Limits on short-range order in an alloy on the hcp lattice

The infinite hcp lattice consists of the integer points (x, y, z) with x − y ≡ 0 mod 3 for even z and x − y ≡ 1 mod 3 for odd z, with metric R² = x² + xy + y² + 2z². A fraction θ of the sites hold solute atoms (n = 1), and the rest host atoms (n = 0). Each symmetry class of pairs has a mean P = ⟨nᵢnⱼ⟩ and a Warren–Cowley parameter α = (P − θ²)/(θ − θ²).

class | R² | example | pairs per site
1 | 3 | (0,0,0) to (1,1,0), Δz = 0 | 3
1′ | 3 | (0,0,0) to (1,0,1), Δz = ±1 | 3
3 | 8 | (0,0,0) to (0,0,2) | 1
4 | 9 | (0,0,0) to (2,1,1), Δz = ±1 | 6

Bound α₄ from both sides, over all arrangements with (θ, α₁, α₁′, α₃) = (1/2, 0.35, 0.1, −0.8), (1/2, 0.75, −0.7, 0.5), (1/2, 0.5, −0.1, 0.25) or (1/4, −0.15, 0.2, 0.1).

An inequality that holds in every state of a small cluster can be averaged over all the cluster's symmetry images. That makes it a linear constraint on the moments (θ, P₁, P₁′, P₃, P₄) in any configuration, periodic or not. Below, a, b, c, … are the values on a cluster's sites, in order, and brackets give the classes of their pairs. Coexisting domains of periodic structures attain any weighted mean of their moments.

For (1/2, 0.35, 0.1, −0.8), P = (1 + α)/4.
On the equilateral triangle a (0,0,0), b (1,1,0), c (−1,2,0) [all pairs in class 1], the integer N = a+b+c has ⟨N⟩ = 3θ and ⟨N²⟩ = 3θ + 6P₁, so (N−1)(N−2) ≥ 0 gives L₁ = 1 − 3θ + 3P₁ ≥ 0.
P₁ = (3θ + L₁ − 1)/3 ≥ 1/6, so α₁ ≥ −1/3. Let I be solute atoms only where x + y + z ≡ 0 mod 2 (4-site cell, space group Pmmn), with moments (1/2, 1/6, 1/3, 1/2, 1/3). Pure I attains it.
On (0,0,0), (1,1,0) [in class 1], L₂ = ⟨a(1−b)⟩ = θ − P₁ ≥ 0.
P₁ = θ − L₂ ≤ 1/2, so α₁ ≤ 1. Let II be the pure host, with moments (0, 0, 0, 0, 0). Let III be the pure solute, with moments (1, 1, 1, 1, 1). The mixture (1/2) II + (1/2) III attains it.

Now fix α₁ = 0.35, so that P₁ = 27/80.
On the equilateral triangle a (0,0,0), b (1,1,0), c (1,0,1) [ab in class 1; ac, bc in 1′], (a+b+c−1)(a+b+c−2) ≥ 0 gives L₃ = 1 − 3θ + P₁ + 2P₁′ ≥ 0.
P₁′ = (3θ + L₃ − 1 − P₁)/2 ≥ 13/160, so α₁′ ≥ −27/40. Let IV be solute atoms only where x + y ≡ 0 mod 2 (4-site cell, B19 order), with moments (1/2, 1/6, 1/6, 1/2, 1/6). Let V be solute atoms only where z ≡ 1 mod 2 (2-site cell, space group P-6m2), with moments (1/2, 1/2, 0, 1/2, 0). The mixture (39/80) IV + (41/80) V attains it.
On the sites of L₃, (a+b−c)(a+b−c−1) ≥ 0 gives L₄ = θ + P₁ − 2P₁′ ≥ 0.
P₁′ = (θ + P₁ − L₄)/2 ≤ 67/160, so α₁′ ≤ 27/40. The mixture (41/160) II + (39/80) I + (41/160) III attains it.

Now fix α₁′ = 0.1, so that P₁ = 27/80 and P₁′ = 11/40.
On (0,0,0), (1,0,1), (0,0,2) [ab, bc in 1′; ac in 3], (a−b+c)(a−b+c−1) ≥ 0 gives L₅ = θ − 2P₁′ + P₃ ≥ 0.
P₃ = 2P₁′ + L₅ − θ ≥ 1/20, so α₃ ≥ −4/5. Let VI be solute atoms only where 2x + 2y + z ≡ 0, 3 mod 4 (4-site cell, space group C2/m), with moments (1/2, 1/6, 1/4, 0, 1/4). Let VII be solute atoms only where z ≡ 0, 1 mod 4 (4-site cell, space group P-3m1), with moments (1/2, 1/2, 1/4, 0, 1/4). The mixture (1/20) II + (39/80) VI + (33/80) VII + (1/20) III attains it.
On (0,0,0), (0,0,2) [in class 3], L₆ = ⟨b(1−a)⟩ = θ − P₃ ≥ 0.
P₃ = θ − L₆ ≤ 1/2, so α₃ ≤ 1. Let VIII be solute atoms only where x + y ≡ 0 mod 3 (6-site cell, space group Cmcm), with moments (1/3, 0, 1/9, 1/3, 1/9). Let IX be host atoms only where x − y ≡ 0, 4 mod 9 (6-site cell, space group Cmcm), with moments (2/3, 4/9, 1/3, 2/3, 5/9). The mixture (49/200) II + (27/400) VIII + (63/100) IX + (23/400) III attains it.

Now fix α₃ = −0.8, so that P₁ = 27/80, P₁′ = 11/40 and P₃ = 1/20.
On (0,0,0), (2,1,1), (0,0,2) [ac in 3; ab, bc in 4], (a+b+c−1)(a+b+c−2) ≥ 0 gives L₇ = 1 − 3θ + P₃ + 2P₄ ≥ 0.
P₄ = (3θ + L₇ − 1 − P₃)/2 ≥ 9/40, so α₄ ≥ −1/10. Let X be solute atoms only where 2x + 8y + 3z ≡ 0, 1, 2, 3, 5, 7, 12, 14 mod 16 (16-site cell, space group P-1), with moments (1/2, 1/4, 5/16, 1/8, 5/24). The mixture (3/16) VI + (2/5) X + (33/80) VII only reaches −1/15.
On the sites of L₇, (a−b+c)(a−b+c−1) ≥ 0 gives L₈ = θ + P₃ − 2P₄ ≥ 0.
P₄ = (θ + P₃ − L₈)/2 ≤ 11/40, so α₄ ≤ 1/10. The mixture (1/20) II + (39/80) VI + (33/80) VII + (1/20) III attains it. These bounds on α₄ span 10% of a lone pair's range, −1 to 1.

For (1/2, 0.75, −0.7, 0.5), P = (1 + α)/4, so P₁ = 7/16, P₁′ = 3/40 and P₃ = 3/8.
P₄ = (3θ + L₇ − 1 − P₃)/2 ≥ 1/16, so α₄ ≥ −3/4. Let XI be solute atoms only at (1,0,−1), (2,−1,0), (0,0,0), (0,−1,1), (1,0,1), (2,1,1), (0,2,1), (1,1,2), (2,1,3), with periods (3,0,−2), (3,−3,2), (0,3,2) (18-site cell, space group R3m), with moments (1/2, 5/18, 5/18, 1/6, 1/6). The mixture (9/80) VI + (9/80) XI + (57/80) V + (1/16) VII attains it.
On (0,0,0), (1,1,0), (0,−1,1) [ab in 1; ac in 1′; bc in 4], (a−b+c)(a−b+c−1) ≥ 0 gives L₉ = θ − P₁ + P₁′ − P₄ ≥ 0.
P₄ = θ − P₁ + P₁′ − L₉ ≤ 11/80, so α₄ ≤ −9/20. Let XII be solute atoms only where x − y ≡ 0, 4 mod 9 (6-site cell, space group Cmcm), with moments (1/3, 1/9, 0, 1/3, 2/9). Let XIII be solute atoms only where 2x − 2y − z ≡ 0, 1, 2, 7 mod 8 (8-site cell, space group C2/m), with moments (1/2, 1/3, 1/8, 1/4, 7/24). The mixture (3/80) XII + (13/40) XIII + (43/80) V + (7/80) VII + (1/80) III attains it. These bounds on α₄ span 15% of a lone pair's range, −1 to 1. They rule out α₄ = 0.

For (1/2, 0.5, −0.1, 0.25), P = (1 + α)/4, so P₁ = 3/8, P₁′ = 9/40 and P₃ = 5/16.
On a (1,0,−1), b (1,1,0), c (2,2,0), d (0,3,0), e (1,0,1) [bc, bd, cd in 1; ab, be in 1′; ae in 3; ac, ad, ce, de in 4], N = a−b+c+d+e has ⟨N⟩ = 3θ and ⟨N²⟩ = 5θ − 2P₁ − 4P₁′ + 2P₃ + 8P₄, so (N−1)(N−2) ≥ 0 gives L₁₀ = 1 − 2θ − P₁ − 2P₁′ + P₃ + 4P₄ ≥ 0.
P₄ = (2θ + P₁ + 2P₁′ + L₁₀ − 1 − P₃)/4 ≥ 41/320, so α₄ ≥ −39/80. Let XIV be solute atoms only where x − y ≡ 0, 1, 3 mod 9 (6-site cell, space group Amm2), with moments (1/2, 5/18, 1/3, 1/2, 1/9). The mixture (81/320) XI + (99/320) XIV + (37/160) V + (33/160) VII attains it.
On the sites of L₁₀, N = a+b−c−d+e has ⟨N⟩ = θ and ⟨N²⟩ = 5θ − 2P₁ + 4P₁′ + 2P₃ − 8P₄, so N(N−1) ≥ 0 gives L₁₁ = 2θ − P₁ + 2P₁′ + P₃ − 4P₄ ≥ 0.
P₄ = (2θ − P₁ + 2P₁′ + P₃ − L₁₁)/4 ≤ 111/320, so α₄ ≤ 31/80. Let XV be solute atoms only at (0,2,−1), (0,0,0), (2,2,0), (1,4,0), (1,0,1), (2,1,1), with periods (3,0,−2), (3,−3,2), (0,3,2) (18-site cell, space group R-3m), with moments (1/3, 1/9, 1/18, 0, 1/6). The mixture (1/8) II + (9/320) XV + (57/80) XIII + (43/320) III attains it. These bounds on α₄ span 44% of a lone pair's range, −1 to 1.

For (1/4, −0.15, 0.2, 0.1), P = (1 + 3α)/16, so P₁ = 11/320, P₁′ = 1/10 and P₃ = 13/160.
Trivially P₄ ≥ 0, so α₄ ≥ −1/3. Let XVI be solute atoms only at (1,1,−2), (0,2,−1), (0,0,0), (2,2,0), (−1,1,1), (1,3,1), (1,1,2), (0,2,3), with periods (3,3,0), (−3,6,0), (0,3,4) (36-site cell, space group C2/m), with moments (2/9, 1/54, 2/27, 0, 1/108). Let XVII be solute atoms only at (2,−1,0), (0,0,0), (1,0,1), (5,1,1), (4,1,2), (−1,2,2), (4,0,3), (0,2,3), with periods (3,3,0), (−3,6,0), (0,3,4) (36-site cell, space group C2/c), with moments (2/9, 1/27, 2/27, 0, 0). Let XVIII be solute atoms only where 4x + y + 3z ≡ 0, 1, 4, 5 mod 15 (30-site cell, space group C2/m), with moments (4/15, 1/45, 4/45, 0, 1/30). Let XIX be solute atoms only where 4x − 2y − z ≡ 0, 3, 6, 9 mod 14 (14-site cell, space group P-1), with moments (2/7, 1/21, 5/42, 0, 1/28). Let XX be solute atoms only at (−1,−4,0), (−3,−3,0), (6,−3,0), (1,−2,0), (2,−1,0), (0,0,0), (4,1,0), (7,1,0), (−4,2,0), (3,3,0), (−2,4,0), (−1,5,0), (5,5,0), (3,6,0), (7,7,0), (6,−4,1), (−2,−3,1), (7,−3,1), (2,−2,1), (0,−1,1), (1,0,1), (−4,1,1), (5,1,1), (3,2,1), (7,3,1), (−1,4,1), (−3,5,1), (3,5,1), (4,6,1), (−1,7,1), with periods (0,0,2), (12,0,0), (0,12,0) (96-site cell, space group P6₃/mcm), with moments (5/16, 1/16, 1/6, 5/16, 0). The mixture (363/800) XVI + (63/320) XVII + (23/320) XVIII + (7/400) XIX + (13/50) XX only reaches −199/675.
On the sites of L₁₀, N = b+c+d−a−e has ⟨N⟩ = θ and ⟨N²⟩ = 5θ + 6P₁ − 4P₁′ + 2P₃ − 8P₄, so N(N−1) ≥ 0 gives L₁₂ = 2θ + 3P₁ − 2P₁′ + P₃ − 4P₄ ≥ 0.
P₄ = (2θ + 3P₁ − 2P₁′ + P₃ − L₁₂)/4 ≤ 31/256, so α₄ ≤ 5/16. Let XXI be solute atoms only where x + y − z ≡ 0 mod 3 (6-site cell, space group C2/c), with moments (1/3, 0, 1/9, 0, 1/9). Let XXII be solute atoms only where 4x + y + 5z ≡ 0, 1, 2, 5, 6, 11, 12 mod 15 (30-site cell, space group C2/c), with moments (7/15, 7/45, 1/5, 1/3, 14/45). Let XXIII be solute atoms only at (0,0,−2), (2,2,−2), (0,−1,−1), (−1,1,−1), (2,1,−1), (0,0,0), (1,1,0), (4,1,0), (0,3,0), (0,−1,1), (1,0,1), (4,0,1), (1,3,1), (2,−1,2), (1,1,2), (−1,2,2), (2,2,2), (0,−1,3), (2,1,3), (0,2,3), (0,0,4), (1,1,4), (1,0,5), (2,1,5), with periods (3,3,0), (6,−6,0), (3,−3,4) (48-site cell, space group P2₁/c), with moments (1/2, 1/6, 1/4, 1/6, 7/24). The mixture (307/896) II + (141/320) XXI + (141/896) XXII + (3/1120) XXIII + (127/2240) I only reaches 1481/5040. These bounds on α₄ span 48% of a lone pair's range, −1/3 to 1.

The searches whose results were kept took 4 s.